Dicke model of 20 + 10 qubits

Qubits with Pauli matrices X, Y, Z form groups of N = 20 and 10, and Σₛ sums over group s. They couple to an untruncated mode through q = a + a† and yₛ = ΣₛXᵢ/√Nₛ. In units of a's quantum,
H = a†a + 0.5Σ₁Zᵢ + 0.75Σ₂Zᵢ + 0.6qy₁ + 0.6qy₂.
Enclose the ground energy E over all spin sectors, and ⟨q²⟩.

Bounds are rounded outwards (lower ones down, upper ones up), and product states' energies are rounded up. Gaps come from the printed numbers.

With |A|² = A†A, a†a = |a − a†|²/4 + q²/4 − 1/2, so the commuting coordinates x = (q, y₁, y₂) have the potential xᵀKx/4, with K = [1, 1.2, 1.2; 1.2, 0, 0; 1.2, 0, 0]. The qubits' splittings are Δ = 1, 1.5. If each group were an oscillator (Holstein–Primakoff), the squared frequencies would be the eigenvalues of diag(1, 1, 1.5)(K + diag(0, 1, 1.5)), so z³ − 4.25z² + 1.9z + 3.15 = 0 and z ≈ −0.632, 1.45, 3.43. A negative root means that ⟨X⟩ = 0 is unstable at large N, so there is no estimate. A product state with ⟨X⟩ = 0.913, 0.903, and each mode in its best Gaussian state, gives E ≤ −24.6337. Ritz's method on 5456 permutation-symmetric states about it gives E ≤ −24.6685, a gain of C ≈ 0.0348.

From below, subtract |A|²/4 for one operator A on each mode and each qubit, as if the ground state were a Gaussian in x.
For a: A = (a − a†) + 0.888q + 1.176y₁ + 0.9y₂. Its commutator leaves (0.888 − 1)/2 = −0.056.
For a qubit of group 1: A = −icY + 1.565(X − y₁/√20) + (0.327q + 0.924y₁ − 0.353y₂)/√20. Its own X has the weight 1.565 + (0.924 − 1.565)/20 = 1.53295, so c = 1/1.53295 ≈ 0.65234 makes the commutator supply 0.5Z. In the sum over the group, Σ(X − y/√N)² = N − y² and its cross terms cancel, so the group costs 20(c² + 1.565²)/4 ≤ 14.3739.
For a qubit of group 2: A = −icY + 1.871(X − y₂/√10) + (0.322q − 0.457y₁ + 1.601y₂)/√10. Its own X has the weight 1.871 + (1.601 − 1.871)/10 = 1.844, so c = 1.5/1.844 ≈ 0.81345, and the cost is 10(c² + 1.871²)/4 ≤ 10.4059.
Let W's rows be the linear forms in x that end each A. What is left of K is
K + diag(0, 1.565², 1.871²) − WᵀW = [0.000843, 0.000718, 0.000709; 0.000718, 0.003624, −0.000571; 0.000709, −0.000571, 0.002831].
That is positive semidefinite, with the nonzero pivots 8.4e-4, 0.0030, 0.0018, so E ≥ −0.056 − 14.3739 − 10.4059 = −24.8358.

With more digits, and with parts of W left out:
restriction | lower bound | gap/C | time
no x in the mode's A (adiabatic) | −25.134 | 13 | 10 ms
W diagonal | −25.719 | 30 | 10 ms
no q in the qubits' A | −24.893 | 6.5 | 10 ms
no y in the mode's A | −25.131 | 13 | 10 ms
no restriction | −24.8239 | 4.5 | 10 ms

Re-optimized squares give H + 0.05q² ≥ −22.0404 and H − 0.01q² ≥ −25.5558. Subtracting E ≤ −24.6685 and dividing shows 52.562 ≤ ⟨q²⟩ ≤ 88.73 in the ground state, where a's vacuum has 1.

With one thing changed, and C taken afresh in each row:
change | product state's ⟨X⟩ | its energy | oscillator estimate | E | gap/C
mode–qubit couplings × 0.25 | 0, 0 | −17.5000000 | −17.5212733 | [−17.5212527, −17.5212427] | 4.7e-4
× 0.5 | 0, 0 | −17.50000 | −17.60405 | [−17.60325, −17.60278] | 0.0046
× 0.75 | 0.68, 0.659 | −18.291 | unstable | [−18.560, −18.404] | 1.4
× 1.5 | 0.983, 0.981 | −48.8330 | unstable | [−48.9337, −48.8409] | 12
× 2 | 0.995, 0.994 | −84.8420 | unstable | [−84.9024, −84.8448] | 21
each N × 4 | 0.913, 0.903 | −98.535 | unstable | [−98.723, −98.569] | 4.5
each N × 20 | 0.913, 0.903 | −492.675 | unstable | [−492.864, −492.709] | 4.6